Saturation field of competing exchange on the deltoidal trihexagonal lattice with centred squares, J = (0.6, 1, 0.4, −1, 0.6)

Spins 1/2 sit on the infinite deltoidal trihexagonal lattice with centred squares. Its 2D cell has twelve sites (A, B1 to B3, C1, C2, D1 to D6), and B1(−1,1) is B1 shifted by (−1,1) cells. Each cell's 36 bonds form five symmetry classes:
class 1, J₁ = 0.6: A–B1, A–B1(−1,1), A–B2, A–B2(0,1), A–B3, A–B3(−1,0) (making a connected net)
class 2, J₂ = 1: B1–C1, B1–C2, B2–C1, B2–C2(−1,0), B3–C1(0,1), B3–C2 (making a connected net)
class 3, J₃ = 0.4: B1–D1, B1–D2, B1–D3, B1–D5, B2–D1, B2–D2(−1,0), B2–D4(−1,0), B2–D6(0,−1), B3–D3(0,1), B3–D4, B3–D5, B3–D6 (spokes, making a connected net)
class 4, J₄ = −1: C1–D1, C1–D3, C1–D6(0,−1), C2–D2, C2–D4, C2–D5 (spokes, making three-arm stars)
class 5, J₅ = 0.6: A–D1, A–D2(−1,1), A–D3(−1,1), A–D4(−1,0), A–D5, A–D6 (spokes, making six-arm stars)
H = Σ J Sᵢ·Sⱼ − h Σ Sᶻᵢ counts each bond once, with ħ = 1. Bound h*, the least h at which the fully polarized state is a ground state.

Bounds are rounded outwards (lower ones down, upper ones up). Gaps come from the printed bounds.

Let p₁, p₂, p₃, p₄, p₅ average the singlet projector Π = 1/4 − S·S by class, and n average ν = 1/2 − Sᶻ. A cell's energy exceeds the polarized state's by −3.6 p₁ − 6p₂ − 4.8 p₃ + 6p₄ − 3.6 p₅ + 12hn. Since 0 ≤ Πᵢⱼ ≤ νᵢ + νⱼ, and the antiferromagnetic couplings sum to 7.2 at A, 4.8 at B1, 3 at C1 and 1.4 at D1, h* ≤ 7.2.

Give a magnon, or one flipped spin, the amplitudes u = 8, −3, −3, −3, 1, 1, 0, 0, 0, 0, 0, 0 on A, B1, B2, B3, C1, C2, D1, D2, D3, D4, D5, D6 in every cell. A bond's Π is then (Δu)²/2, and by class Σ(Δu)² is 6 × 11² = 726, 6 × 4² = 96, 12 × 3² = 108, 6 × 1² = 6 and 6 × 8² = 384. So h* ≥ (0.6 × 726 + 96 + 0.4 × 108 − 6 + 0.6 × 384)/(2 × 93) = 666/155 > 4.296.

This optimized state lies below the polarized one for h under its entry, by interval arithmetic.
state | h* ≥
one magnon, with Bloch phases (0°, 0°) per cell | 4.304
A search for compact bound states of two, three or four magnons found none that beats one magnon.

Spread the coefficients of −3.6 p₁ − 6p₂ − 4.8 p₃ + 6p₄ − 3.6 p₅ + 12hn over a cluster to make an operator W, perhaps with added terms whose weights cancel over equivalent places. If W ≥ 0, then summing its symmetry copies shows that no state lies below the polarized one, so h* ≤ h. Here is one of 12 clusters tried with tuned weights, the best trade-off of bound and simplicity in its size range:
I, D1 with its four neighbours: D1, C1, A, B1, B2
The table has the best h at which a search by Newton's method certified each, to 0.001, with the number of free weights in brackets.
cluster | sites | equal weights | tuned weights | added pair terms | added three-site terms | gap relative to 4.304 | seconds
I | 5 | 4.305 | none free | none free | none free | 0.023% | 0.1

At h = 4.31, number the sites of I from 1 to 5 and share out these weights evenly:
Π, class 1, total −3.6: −3.6 over 3–4, 3–5
Π, class 2, total −6: −6 over 2–4, 2–5
Π, class 3, total −4.8: −4.8 over 1–4, 1–5
Π, class 4, total 6: 6 over 1–2
Π, class 5, total −3.6: −3.6 over 1–3
ν, A sites, total 4.31: 4.31 over 3
ν, B sites, total 12.93: 12.93 over 4, 5
ν, C sites, total 8.62: 8.62 over 2
ν, D sites, total 25.86: 25.86 over 1
With 1 to 5 flipped spins, W's lowest levels are 0.0060, 3.3, 9.1, 24, 52. Interval Cholesky factorization proves W ≥ 0.0060 outside the polarized state, where it vanishes, so h* ≤ 4.31. The table's 4.305 comes from a separate certificate at that h, with equal weights.

The best upper bound is the table's entry for I with equal weights, whose certificate isn't printed. So 4.304 ≤ h* ≤ 4.305. The two sides are only 0.001 apart.